Enclosing the natural occupation numbers of H₂NO

H₂NO is planar (yz), with N–O in that order along the twofold axis z. It has N–H = 1.02 Å, N–O = 1.27 Å and ∠HNO = 121°. Ĥ is the Coulomb Hamiltonian of 11 electrons (6 more are frozen) in 9 orbitals: 4a₁² 1b₂² 5a₁² 1b₁² 2b₂² 2b₁¹ of Hartree–Fock (ROHF) in cc-pVDZ, and the 3 virtual combinations closest to the STO-3G space. Its rounded integrals define a finite-basis problem, not the continuum one. Energies are in mEh, with totals counted from E(ROHF) = −130.397 Eh. The spin-averaged Fock levels are 4a₁ −1030 (47% on N), 1b₂ −741 (53% on N), 5a₁ −658 (65% on O), 1b₁ −548 (74% on N), 2b₂ −467 (82% on O), 2b₁ −120 (75% on O), 6a₁ 489 (55% on H), 3b₂ 637 (56% on H) and 7a₁ 699 (52% on N). Percentages are uncertified weights of orbitals on sets of like atoms and, below, of vectors in excitations i → a of the ROHF determinant (only the largest are listed).

ψ is the lowest of 1496 ²B₁ states (in C₂v), and n₁ ≥ … ≥ n₉ are the eigenvalues of its spin-summed one-electron density matrix. Given sharp floors L under its energy and β under the next level, bound them from the energies E and occupations of trial states φ: Ritz vectors in the Hartree–Fock determinant's Krylov spaces. Bounds are rounded outwards. Widths are taken from the printed bounds; other table entries, intermediate steps and diagnostics use unrounded values.

As an exception, sums of occupations come from their rounded bounds. The margin (±) from Weyl's inequality is rounded up.

The second ²B₁ level (88% 1b₁ → 2b₁), rounded down, is β = 192. A verified Cholesky factorization of Ĥ − β plus a rank-one term proves that only ψ lies below it (this step needs the whole matrix, and is not timed below). A converged Temple bound gives L ≈ −77.036. By Eckart, the angle between φ and ψ has sin²θ ≤ (E − L)/(β − L). Half of any orbital's occupation is a probability, sin²α, and no measurement separates two states by more than their angle, so α moves by at most θ. By min–max this holds for each n_k.

Krylov 4 lies 2.3175 above L, so θ ≤ arcsin √(2.3175/269.036) ≈ 0.09295. Its n₇ = 0.0274 has α = 0.1172, so ψ's lies between 2 sin²(0.1172 − θ) and 2 sin²(0.1172 + θ), in [0.001, 0.088]. Its n₅ = 1.9707 has α = 1.4495, so ψ's lies between 2 sin²(1.4495 − θ) and 2 sin²(1.4495 + θ), in [1.909, 1.999]. Weyl's inequality with the trace distance gives only n₇ = 0.0274 ± 0.186, which does not even prove it positive. The last column divides by the uncertified true n₇ = 0.0291.
φ | dimension | ms to find φ | E − L | θ ≤ | true θ (uncertified) | n₅ of φ | of ψ | n₇ of φ | of ψ | width/n₇
ROHF | 1 | <0.1 | 77.0 | 0.565 | 0.24 | 2 | [1.427, 2] | 0 | [0, 0.573] | 20
Krylov 2 | 2 | 2 | 10.2 | 0.196 | 0.13 | 1.9770 | [1.821, 2] | 0.0209 | [0, 0.173] | 5.9
Krylov 4 | 4 | 4 | 2.32 | 0.0930 | 0.084 | 1.9707 | [1.909, 1.999] | 0.0274 | [0.001, 0.088] | 3.0
Krylov 6 | 6 | 5 | 0.971 | 0.0602 | 0.051 | 1.9702 | [1.934, 1.993] | 0.0292 | [0.007, 0.065] | 2.0
Krylov 8 | 8 | 7 | 0.251 | 0.0306 | 0.021 | 1.9699 | [1.953, 1.983] | 0.0293 | [0.016, 0.046] | 1.0
Krylov 12 | 12 | 9 | 0.00733 | 0.00523 | 0.0029 | 1.9698 | [1.9671, 1.9723] | 0.0290 | [0.0265, 0.0316] | 0.18
Krylov 16 | 16 | 12 | 0.000111 | 0.000643 | 0.00031 | 1.9697 | [1.96939, 1.97003] | 0.0291 | [0.02874, 0.02937] | 0.022

With Krylov 16's θ ≤ 0.000643:
occupation | φ's natural orbital | in φ | α | in ψ
n₁ | 72% 2b₂ | 1.99418 | 1.51684 | [1.99404, 1.99433]
n₂ | 92% 4a₁ | 1.98909 | 1.49687 | [1.98890, 1.98928]
n₃ | 99% 1b₁ | 1.98107 | 1.47336 | [1.98082, 1.98133]
n₄ | 72% 1b₂ | 1.97603 | 1.46111 | [1.97575, 1.97632]
n₅ | 92% 5a₁ | 1.96971 | 1.44743 | [1.96939, 1.97003]
n₆ | 99% 2b₁ | 1.01696 | 0.79388 | [1.0156, 1.0183]
n₇ | 60% 7a₁ | 0.02905 | 0.12082 | [0.02874, 0.02937]
n₈ | 100% 3b₂ | 0.02342 | 0.10844 | [0.02314, 0.02371]
n₉ | 60% 6a₁ | 0.02046 | 0.10133 | [0.02020, 0.02073]

The weak occupations, from n₇ on, add up to [0.0720, 0.0739], while 11 less the others gives [0.0704, 0.0755]. Between 0.02 and 1.98, a common rule for choosing active orbitals, lie n₄ to n₉, and provably no others. Lowering L by 0.1 would widen n₇ to [0.020, 0.040], by 1 to [0.007, 0.066] and by 10 to [0, 0.188].

Varying N–O, with new orbitals, Krylov 16 gives:
N–O | E − L | β − L | θ ≤ | n₅ of φ | of ψ | n₇ of φ | of ψ
1.10 Å | 4.51×10⁻⁵ | 375 | 0.000347 | 1.9751 (1b₂) | [1.97498, 1.97530] | 0.0247 (3b₂) | [0.02449, 0.02481]
1.27 Å | 0.000111 | 269 | 0.000643 | 1.9697 (5a₁) | [1.96939, 1.97003] | 0.0291 (7a₁) | [0.02874, 0.02937]
1.50 Å | 0.000909 | 173 | 0.00230 | 1.9369 (5a₁) | [1.9352, 1.9385] | 0.0654 (6a₁) | [0.0637, 0.0671]
1.70 Å | 0.0157 | 114 | 0.0118 | 1.8860 (5a₁) | [1.874, 1.897] | 0.1192 (6a₁) | [0.108, 0.131]
2.00 Å | 0.332 | 60 | 0.0745 | 1.7450 (5a₁) | [1.637, 1.836] | 0.2637 (6a₁) | [0.171, 0.373]

So n₇ rises at each step from 1.10 Å to 2.00 Å.